Weighted cluster bounds for the mass-imbalanced Hubbard model on a chain with triangles, four-rings and four sites per cell at n = 3/2

Spin-½ electrons move on an infinite one-dimensional lattice with sites A, B, C and D in each cell. Each cell's bonds, with the far end's cell offset in brackets, are of four types:
  α: A–B, A–B(1)
  β: B–C
  γ: B–D, D–B(1)
  δ: D–D(1)
Coordination numbers are 2 for A, 5 for B, 1 for C, and 4 for D.

  H = Σ_bonds [−t↑ T↑_ij − t↓ T↓_ij] + Σ_sites U d_i,

with T↑_ij = c†_i↑ c_j↑ + h.c., T↓_ij = c†_i↓ c_j↓ + h.c., n_i = n_i↑ + n_i↓ and d_i = n_i↑ n_i↓. Here t↑ = 1, t↓ = 0.4 and U = 16. There are n = 3/2 electrons per site, or 6 per cell, with any magnetization, and e is the ground-state energy per site. How well do clusters of 2 to 8 sites bound e from below?

Bounds are rounded outwards (lower ones down, upper ones up), and levels are rounded down unless marked “about”. Unless stated otherwise, gaps and percentages come from the printed numbers.

Single bonds. Sharing each site's terms equally among its bonds writes H − μ Σ n_i, with μ = 16, as a sum of two-site operators h.
  α, 2 per cell (1 = A, 2 = B): h = −T↑_12 − 0.4 T↓_12 + 8 d_1 + 3.2 d_2 − 8 n_1 − 3.2 n_2. With N = 0 to 4 electrons the lowest levels are 0, −8.2, −11.6022, −12.2 and −11.2.
  β, 1 per cell (1 = B, 2 = C): h = −T↑_12 − 0.4 T↓_12 + 3.2 d_1 + 16 d_2 − 3.2 n_1 − 16 n_2. The levels are 0, −9.6 − 0.2√1049 ≥ −16.0777, −19.5632, −20.2 and −19.2.
  γ, 2 per cell (1 = B, 2 = D): h = −T↑_12 − 0.4 T↓_12 + 3.2 d_1 + 4 d_2 − 3.2 n_1 − 4 n_2. The levels are 0, −3.6 − 0.2√29 ≥ −4.6771, −7.6855, −8.2 and −7.2.
  δ, 1 per cell (1 = D, 2 = D): h = −T↑_12 − 0.4 T↓_12 + 4(d_1 + d_2) − 4(n_1 + n_2). The levels are 0, −5, −6 − 0.2√149 ≥ −8.4414, −9 and −8.
A cell has ⟨Σ n_i⟩ = 6, so e ≥ [2 × (−12.2) − 20.2 + 2 × (−8.2) − 9 + 16 × 6]/4 = 6.5000.

Upper bounds come from trial states. Uncorrelated sites, filled at random so as to minimize just the on-site terms, have energy 8. A Hartree–Fock state (local spins up to 0.27, a net spin of 0.25 per site) gives e ≤ 7.3424. Matrix-product states of bond dimension 16, 40 and 100 give e ≤ 7.4277, 7.4253 and 7.4251. A gap is the distance from a lower bound to 7.3424, relative to the energy 8 − 7.3424 = 0.6576 gained over the uncorrelated sites.

Anderson's clusters. Averaging a ground state over the lattice's symmetries keeps its energy and gives equivalent terms equal means. So if a cluster operator h has the same total coefficient, for each type of term, as one cell of H − μ Σ n_i, then 4e − 6μ = ⟨h⟩, which is at least the lowest level λ of h over all sectors of particle number and Sᶻ. Each bound has its own best μ, and a cluster's means refer to a mixture of the lowest states of h with the right density. Several clusters (I, II, …) may share h, and then their λ add. In equal sharing, each of them counts once for every symmetric copy that it has per cell. The table gives the lower bound on e when each total is shared equally, and when the shares are optimized. Sites are named by position, so B1 is site B of cell 1.
row | sites | shape | bonds | largest sector | equal weights | optimized | gap | seconds
(a) | D0 B1 D1; A0 B0 C0 | triangle; path | 2γ 1δ; 1α 1β | 9 | 6.9409 | 6.9539 | 59% | 0.1
(b) | D0 B1 C1 D1; A0 B0 D0 B1 | triangle, one dangling site; 4-ring | 1β 2γ 1δ; 2α 2γ | 36 | 7.0518 | 7.0752 | 41% | 0.2
(c) | D0 B1 C1 D1; A0 B0 C0 B1 | triangle, one dangling site; path | 1β 2γ 1δ; 2α 1β | 36 | 6.9975 | 7.0373 | 46% | 0.2
(d) | A0 D0 B1 C1 D1 | triangle, two dangling sites | 1α 1β 2γ 1δ | 100 | 7.1158 | 7.1158 | 34% | 0.2
(e) | A0 B0 D0 B1 C1 D1 | triangle, 4-ring, one dangling site | 2α 1β 3γ 1δ | 400 | 7.1235 | 7.1554 | 28% | 0.9
(f) | A0 D0 A1 B1 C1 D1 | triangle, three dangling sites | 2α 1β 2γ 1δ | 400 | 7.2284 | 7.2284 | 17% | 0.5
(g) | D0 A1 B1 C1 D1 B2 D2 | two triangles, 4-ring, one dangling site | 2α 1β 4γ 2δ | 1225 | 7.1803 | 7.2156 | 19% | 4
(h) | A0 B0 D0 A1 B1 C1 D1 | triangle, 4-ring, two dangling sites | 3α 1β 3γ 1δ | 1225 | 7.1797 | 7.2410 | 15% | 3
(i) | A0 B0 D0 A1 B1 C1 D1 B2 | triangle, two 4-rings, one dangling site | 4α 1β 4γ 1δ | 4900 | 7.1447 | 7.2436 | 15% | 18
With equal weights (g), (h) and (i) each lose to some smaller cluster. Optimized, (h) with 7 sites beats every equal-weight row. At equal size, optimized (f) beats (e) and (h) beats (g) despite having fewer bonds.

Number the sites as listed, from 1. Row (a) has bonds γ 12 23, δ 13 in I and α 12, β 23 in II. Its optimized weights, at μ = 16, round to
  h on I = −0.8(T↓_12 + T↓_23)/2 − 0.4 T↓_13 − 2(T↑_12 + T↑_23)/2 − T↑_13 + 5.03 d_2 + 16(d_1 + d_3)/2 − 5.64 n_2 − 16(n_1 + n_3)/2.
  h on II = −0.8 T↓_12 − 0.4 T↓_23 − 2 T↑_12 − T↑_23 + 16 d_1 + 10.97 d_2 + 16 d_3 − 16 n_1 − 10.36 n_2 − 16 n_3.
With 0, 1, 2, … electrons the lowest levels are about 0.00, −9.52, −16.86, −22.18, −23.873, −23.25, −22.25 on I; 0.00, −16.78, −32.78, −43.02, −44.312, −44.312, −41.75 on II. The proved minima give e ≥ [−23.8726 − 44.3118 + 16 × 6]/4 = 6.9539.

Row (b) has bonds β 23, γ 12 24, δ 14 in I and α 12 14, γ 23 34 in II. Its optimized weights, at μ = 15.87, round to
  h on I = −0.4 T↓_23 − 0.59(T↓_12 + T↓_24)/2 − 0.4 T↓_14 − T↑_23 − 1.16(T↑_12 + T↑_24)/2 − T↑_14 + 5.38 d_2 + 16 d_3 + 10.7(d_1 + d_4)/2 − 5.25 n_2 − 15.87 n_3 − 10.55(n_1 + n_4)/2.
  h on II = −0.8(T↓_12 + T↓_14)/2 − 0.21(T↓_23 + T↓_34)/2 − 2(T↑_12 + T↑_14)/2 − 0.84(T↑_23 + T↑_34)/2 + 16 d_1 + 10.62(d_2 + d_4)/2 + 5.3 d_3 − 15.87 n_1 − 10.62(n_2 + n_4)/2 − 5.32 n_3.
The levels are about 0.00, −15.96, −22.67, −27.90, −32.33, −33.22, −33.628, −32.55, −31.26 on I; 0.00, −16.06, −22.02, −27.31, −32.29, −33.292, −33.292, −33.290, −31.70 on II. The proved minima give e ≥ [−33.6281 − 33.2921 + 15.87 × 6]/4 ≥ 7.0749. A separate certificate, not shown, has less rounded coefficients, and its own minima over all particle numbers give 7.0752.

Row (e) has bonds α 12 14, β 45, γ 23 34 46, δ 36. Its optimized weights, at μ = 15.75, round to
  h = −0.32 T↓_12 − 0.48 T↓_14 − 0.4 T↓_45 − 0.15 T↓_23 − 0.32 T↓_34 − 0.33 T↓_46 − 0.4 T↓_36 − 0.49 T↑_12 − 1.51 T↑_14 − T↑_45 − 0.42 T↑_23 − 0.87 T↑_34 − 0.71 T↑_46 − T↑_36 + 16 d_1 + 8.08 d_2 + 7.92 d_4 + 16 d_5 + 8 d_3 + 8 d_6 − 15.75 n_1 − 7.8 n_2 − 7.95 n_4 − 15.75 n_5 − 7.88 n_3 − 7.87 n_6.
The levels are about 0.00, −16.18, −31.94, −41.45, −49.31, −56.95, −63.84, −65.31, −65.879, −65.878, −65.41, −64.21, −62.00. The proved minimum gives e ≥ [−65.8795 + 15.75 × 6]/4 ≥ 7.1551. A separate certificate with less rounded coefficients gives 7.1554.

Row (h) has bonds α 12 15 45, β 56, γ 23 35 57, δ 37. In its certificate, at μ = 16, h is the sum over rows of the coefficient times the average of the operators.
operators | equal share | mean at equal shares (uncertified) | optimized coefficient, rounded
T↑_ij on α bonds, total −2:
  T↑_12 | 1/3 | 0.86 | 0
  T↑_15 | 1/3 | 0.29 | −1
  T↑_45 | 1/3 | 0.49 | −1
T↓_ij on α bonds, total −0.8:
  T↓_12 | 1/3 | 0.00 | −0.02
  T↓_15 | 1/3 | 0.00 | −0.38
  T↓_45 | 1/3 | 0.00 | −0.4
T↑_ij on γ bonds, total −2:
  T↑_23 | 1/3 | 0.35 | −0.3
  T↑_35 | 1/3 | 0.23 | −0.87
  T↑_57 | 1/3 | 0.29 | −0.83
T↓_ij on γ bonds, total −0.8:
  T↓_23 | 1/3 | 0.00 | −0.17
  T↓_35 | 1/3 | 0.00 | −0.31
  T↓_57 | 1/3 | 0.00 | −0.32
d_i on A, total 16:
  d_1 | 1/2 | 0.52 | 8
  d_4 | 1/2 | 0.50 | 8
d_i on B, total 16:
  d_2 | 1/2 | 0.52 | 8
  d_5 | 1/2 | 0.48 | 8
d_i on D, total 16:
  d_3 | 1/2 | 0.48 | 8.01
  d_7 | 1/2 | 0.48 | 7.99
n_i on A, total −16:
  n_1 | 1/2 | 1.52 | −8
  n_4 | 1/2 | 1.50 | −8
n_i on B, total −16:
  n_2 | 1/2 | 1.52 | −8
  n_5 | 1/2 | 1.48 | −8
n_i on D, total −16:
  n_3 | 1/2 | 1.48 | −7.99
  n_7 | 1/2 | 1.48 | −8.01
The terms that leave no choice add −T↑_56 − 0.4 T↓_56 − T↑_37 − 0.4 T↓_37 + 16 d_6 − 16 n_6.
The levels are about 0.00, −16.13, −26.24, −34.82, −42.82, −50.82, −58.23, −64.80, −66.36, −67.035, −67.037, −67.037, −67.037, −65.99, −64.00. The proved minimum gives e ≥ [−67.0369 + 16 × 6]/4 ≥ 7.2407. A separate certificate with less rounded coefficients gives 7.2410. Equal weights let ⟨T↑_12⟩ exceed ⟨T↑_15⟩ by 0.57, and the optimum brings both to about 0.52.

Reweighting (h) gains 0.0613, or 38% of its gap at equal weights. By the unrounded bounds of separate runs, reweighting only T↑_ij gives 80% of that gain, only n_i gives 1%, only d_i gives 1% and only T↓_ij gives under 1%. Reweighting all but T↑_ij gives 1%, all but n_i gives over 99%, all but d_i gives over 99% and all but T↓_ij gives 82%.

The gap 0.1014 of (h) splits among the terms of H by the difference of their uncertified means:
term | coefficient per site | mean in the bound | in the best trial state | part of the gap
T↑_ij on α bonds | −0.5 | 0.5229 | 0.4484 | 0.0373
T↑_ij on β bonds | −0.25 | 0.5229 | 0.5848 | −0.0155
T↑_ij on γ bonds | −0.5 | 0.2971 | 0.3018 | −0.0024
T↑_ij on δ bonds | −0.25 | 0.8732 | 0.5455 | 0.0819
d_i on A | 4 | 0.5533 | 0.5389 | −0.0576
d_i on B | 4 | 0.4797 | 0.4929 | 0.0528
d_i on C | 4 | 0.5102 | 0.5006 | −0.0384
d_i on D | 4 | 0.4568 | 0.4676 | 0.0432
Four smaller terms, not listed, make up next to nothing. These approximate parts add up to 0.1013.

Result: 7.2436 ≤ e ≤ 7.3424, a gap of 15%. The lower bound comes from row (i), by a separate certificate that is not shown.